Three lower bounds compared for a linear-plus-quadratic potential in three dimensions

(a) A particle in three dimensions has H = −∇² + V with V = r²/2 + 2r (ħ²/2m = 1). E₀ is its lowest energy. Bound E₀ by a solvable potential, by a factorization and by Temple's inequality.
(b) E₀ is its lowest energy with angular momentum ℓ = 2. The rest is as in (a).

Bounds are rounded outwards (lower ones down, upper ones up), and energy variances are rounded up. Gaps, percentages and ratios of misses come from the rounded numbers as printed.

(a) The ground state has no node, so work among radial states. Here ∇²ψ = ψ″ + 2ψ′/r, with weight r².

The Coulomb potential V₀ = −2/r has levels eₙ = −1/(n + 1)². Since
  r(V − V₀ − 35/8) = r³/2 + 2r² − 35r/8 + 2 = (r − 5/6)²(r/2 + 17/6) + 7/216 ≥ 0
min–max gives E₀ ≥ −1 + 35/8 = 27/8.

For real W(r), integrating ‖ψ′ + Wψ‖² by parts gives H = A†A + U, with A = d/dr + W and U = V + div W − W², where div W = W′ + 2W/r (it is enough to treat ψ that vanish near r = 0). As A†A ≥ 0, E₀ ≥ inf U, and a number lies under U if the difference can be written with no negative term. With W = br + a, U = (1/2 − b²)r² + (2 − 2ab)r + 3b − a² + 2a/r, and inf U is largest near a = 0.504 and b = 0.707. For W = 2r/3 + 1/2,
  div W = 2 + 1/r and W² = 4r²/9 + 2r/3 + 1/4
  U = r²/18 + 4r/3 + 7/4 + 1/r
  r(U − 49/12) = r³/18 + 4r²/3 − 7r/3 + 1 = (r − 1)²(r/18 + 23/72) + (9/8)(r − 7/9)² ≥ 0
so E₀ ≥ 49/12 > 4.08.

Let E₁ be the next level in this sector. The Coulomb potential V₀ = −6/r has levels eₙ = −9/(n + 1)². Since
  r(V − V₀ − 8) = r³/2 + 2r² − 8r + 6 = (r − 4/3)²(r/2 + 10/3) + 2/27 ≥ 0
min–max gives E₁ ≥ −9/4 + 8 = 23/4. If E₁ ≥ ρ, then (H − E₀)(H − ρ) ≥ 0, so a state of mean energy η < ρ and variance σ² gives Temple's bounds η − σ²/(ρ − η) ≤ E₀ ≤ η.

For ψ = (1 + 2r)φ with φ = e^(−2r), (H − 5)ψ = (r³ + 9r²/2 − 16r + 7)φ. Averaging over the normalized φ², ⟨rⁿ⁺¹⟩/⟨rⁿ⟩ = (n + 3)/4, so ⟨r⟩ = 3/4, ⟨r²⟩ = 3/4, ⟨r³⟩ = 15/16, ⟨r⁴⟩ = 45/32, ⟨r⁵⟩ = 315/128 and ⟨r⁶⟩ = 315/64. Then
  ‖ψ‖² = ⟨4r² + 4r + 1⟩ = 3 + 3 + 1 = 7
  (ψ, (H − 5)ψ) = ⟨2r⁴ + 10r³ − 55r²/2 − 2r + 7⟩ = 45/16 + 75/8 − 165/8 − 3/2 + 7 = −47/16
  ‖(H − 5)ψ‖² = ⟨r⁶ + 9r⁵ − 47r⁴/4 − 130r³ + 319r² − 224r + 49⟩ = 315/64 + 2835/128 − 2115/128 − 975/8 + 957/4 − 168 + 49 = 571/64
so η = 5 + (−47/16)/7 = 513/112 and σ² = (571/64)/7 − (47/112)² < 1.1. Thus E₀ ≥ 513/112 − 1.1/(23/4 − 513/112) > 3.63.

So 4.08 ≤ E₀ ≤ 4.59, a gap of 11% of the zero-point energy. Numerically (uncertified) E₀ ≈ 4.476. On the same scale the lower bounds 3.37, 4.08 and 3.63 miss it by 25%, 8.8% and 19%, and the upper by 2.5%. Here the factorization comes 0.846/0.396 ≈ 2.1 times closer than Temple's inequality.

(b) Writing ψ = r²Yf(r), with Y a spherical harmonic, makes f a radial function in 7 dimensions, with ∇²f = f″ + 6f′/r and weight r⁶.

The isotonic potential V₀ = 49r²/100 − 369/(100r²) has levels eₙ = (7/10)(4n + 26/5). Since
  r²(V − V₀ − 93/20) = r⁴/100 + 2r³ − 93r²/20 + 369/100 = r(r − 3/2)²(r/100 + 203/100) + (567/400)(r − 29/18)² + 17/1600 ≥ 0
min–max gives E₀ ≥ 91/25 + 93/20 = 829/100.

For real W(r), integrating ‖f′ + Wf‖² by parts gives H = A†A + U, with A = d/dr + W and U = V + div W − W², where div W = W′ + 6W/r (it is enough to treat f that vanish near r = 0). With W = br + a, U = (1/2 − b²)r² + (2 − 2ab)r + 7b − a² + 6a/r, and inf U is largest near a = 0.571 and b = 0.707. For W = 7r/10 + 3/5,
  div W = 49/10 + 18/(5r) and W² = 49r²/100 + 21r/25 + 9/25
  U = r²/100 + 29r/25 + 227/50 + 18/(5r)
  r(U − 173/20) = r³/100 + 29r²/25 − 411r/100 + 18/5 = (1/100)r(r − 2)² + (6/5)(r − 83/48)² + 23/1920 ≥ 0
so E₀ ≥ 173/20 = 8.65.

The isotonic potential V₀ = 49r²/100 − 369/(100r²) has levels eₙ = (7/10)(4n + 26/5). Since
  r²(V − V₀ − 23/5) = r⁴/100 + 2r³ − 23r²/5 + 369/100 = (r − 3/2)²(r²/100 + 203r/100 + 281/200) + (47/800)(r − 3)² + 3r²/800 ≥ 0
min–max gives E₁ ≥ 161/25 + 23/5 = 276/25 > 11.

For f = φ = r² e^(−3r), (H + 9)f = (r²/2 + 2r + 30/r − 14/r²)φ. Averaging over the normalized φ², ⟨rⁿ⁺¹⟩/⟨rⁿ⟩ = (n + 11)/6, so ⟨1/r⁴⟩ = 9/35, ⟨1/r³⟩ = 3/10, ⟨1/r²⟩ = 2/5, ⟨1/r⟩ = 3/5, ⟨r⟩ = 11/6, ⟨r²⟩ = 11/3, ⟨r³⟩ = 143/18 and ⟨r⁴⟩ = 1001/54. Then
  (f, (H + 9)f) = ⟨r²/2 + 2r + 30/r − 14/r²⟩ = 11/6 + 11/3 + 18 − 28/5 = 179/10
  ‖(H + 9)f‖² = ⟨r⁴/4 + 2r³ + 4r² + 30r + 106 − 56/r + 900/r² − 840/r³ + 196/r⁴⟩ = 1001/216 + 143/9 + 44/3 + 55 + 106 − 168/5 + 360 − 252 + 252/5 = 346669/1080
so η = −9 + 179/10 = 89/10 and σ² = 346669/1080 − (179/10)² = 3131/5400. Thus E₀ ≥ 89/10 − (3131/5400)/(11 − 89/10) = 19559/2268 > 8.623.

So 8.650 ≤ E₀ ≤ 8.900, a gap of 2.8% of the height above the bottom of the well. Numerically (uncertified) E₀ ≈ 8.8568. On the same scale the lower bounds 8.290, 8.650 and 8.623 miss it by 6.4%, 2.3% and 2.6%, and the upper by 0.49%. Here the factorization comes 0.2338/0.2068 ≈ 1.1 times closer than Temple's inequality.